Torsional levels of 2-acetylfuran

Let φ be the O–C–C–O dihedral angle of 2-acetylfuran (SMILES CC(=O)c1ccco1). In cm⁻¹, on 2π-periodic functions,

H = −F d²/dφ² + V, F = 0.648, V = 1735 + 234 cos φ − 1606 cos 2φ − 20 cos 3φ + 85 cos 4φ.

V was fitted to MP2/def2-TZVP energies along a relaxed scan (rms error 4 cm⁻¹), and F to the inverse reduced moment of inertia; the rounded numbers define H. Let E₀ < E₁ < … be the levels whose states are even in φ. Bound the ground level E₀ and the spacings above it, and find what they prove about the shape of 2-acetylfuran. All claims are about this model, not about experiment.

Bounds, including derived ones, the tabulated min U and any figure marked "at least", are rounded outwards (lower ones down, upper ones up). Percentages come from the printed numbers.

Between 0° and 180°, V peaks at 88° (3431.5). The well at 0° has V = 428.0000 and V″ = 5010.000, so its harmonic quantum is √(2·0.648·5010.000) = 80.5789 and its harmonic ground level 468.2895. The well at 180° has V = 0.0000 and V″ = 5118.000, so its harmonic quantum is √(2·0.648·5118.000) = 81.4428 and its harmonic ground level 40.7214.

For any S(φ), Barta's inequality with exp S gives E₀ ≥ min U, where U = V − 0.648(S″ + S′²). A cosine series S makes U a polynomial in cos φ, whose minimum is checked by Sturm's theorem.

S = −62.74 cos φ gives U ≈ 459.6363 + 193.3445 cos φ − 330.6363 cos 2φ − 20.0000 cos 3φ + 85.0000 cos 4φ, with the minima 387 at 8° and 40.6065 at 175°.

S = −69.06 cos φ − 1.575 cos 2φ gives a U with the minima 40.9738 at 49° and 40.6390 at 175°.

S = −67.6027028 cos φ + 0.7779332 cos 2φ + 0.87867755 cos 3φ gives a U with the minima 391 at 0°, 40.698506 at 170° and 40.698506 at 177°.

cosines in S | best min U found | distance to the upper bound 40.698510, relative to the zero-point energy 40.7 | time
1 | 40.606 | 0.23% | 90 ms
2 | 40.638 | 0.15% | 100 ms
3 | 40.698506 | 9.8×10⁻⁶% | 200 ms

Excited levels need another argument. Keep cos mφ for m ≤ M. Within the omitted waves H ≥ 0.648m², and only the first 4 of them couple back, so a finite matrix bounds every level from below. That floor passes E₃ only from m ≈ √(468.2/0.648) = 26.9. The upper ends are Ritz values, and the results after this table use M = 60. Rows that would repeat the one above are left out.

M | E₀ | E₃ | time
10 | [−357, 61] | [109, 871] | 10 ms
20 | [−153, 41] | [225, 469] | 20 ms
30 | [40.69801, 40.69858] | [338, 469] | 30 ms
40 | [40.698509, 40.698510] | [468.243851, 468.243852] | 40 ms

In this table Barta's bound with 3 cosines is passed at M = 40. The lowest harmonic level, 40.7214, is too high by at least 0.022.

With E₁ in [203.2773, 203.2774], the spacing E₁ − E₀ is 162.57 to 162.58. The same truncation works in the other sector, where the bounds are subtracted before rounding. Among sin mφ, the lowest level is 81.345 to 81.346 above E₀. E₀ is about 3390.8 below the lowest peak, at 88°.

Which levels belong to the well at 0°? A Ritz vector's residual, over the certified distance to the neighbouring levels, bounds the error in any probability (Davis–Kahan), here by 5×10⁻⁹. The weights from 0° to 88°, with its symmetric images, are:

level | energy | weight
E₀ | [40.698509, 40.698510] | ≤ 0.001
E₁ | [203.2773, 203.2774] | ≤ 0.001
E₂ | [365.3215, 365.3216] | ≤ 0.001
E₃ | [468.243851, 468.243852] | ≥ 0.999

So E₃ is the first of these levels to lie mostly in that range, and it is below the well's rim, 3431.5. That conformer of 2-acetylfuran is 427.54 to 427.55 cm⁻¹ above the ground level. Against the well at 180°, the minima alone would say 428.00, and the harmonic levels 427.57.

Gaps and ratios use the printed bounds unless stated. Intermediate decimals and uncertified values are each rounded from full precision.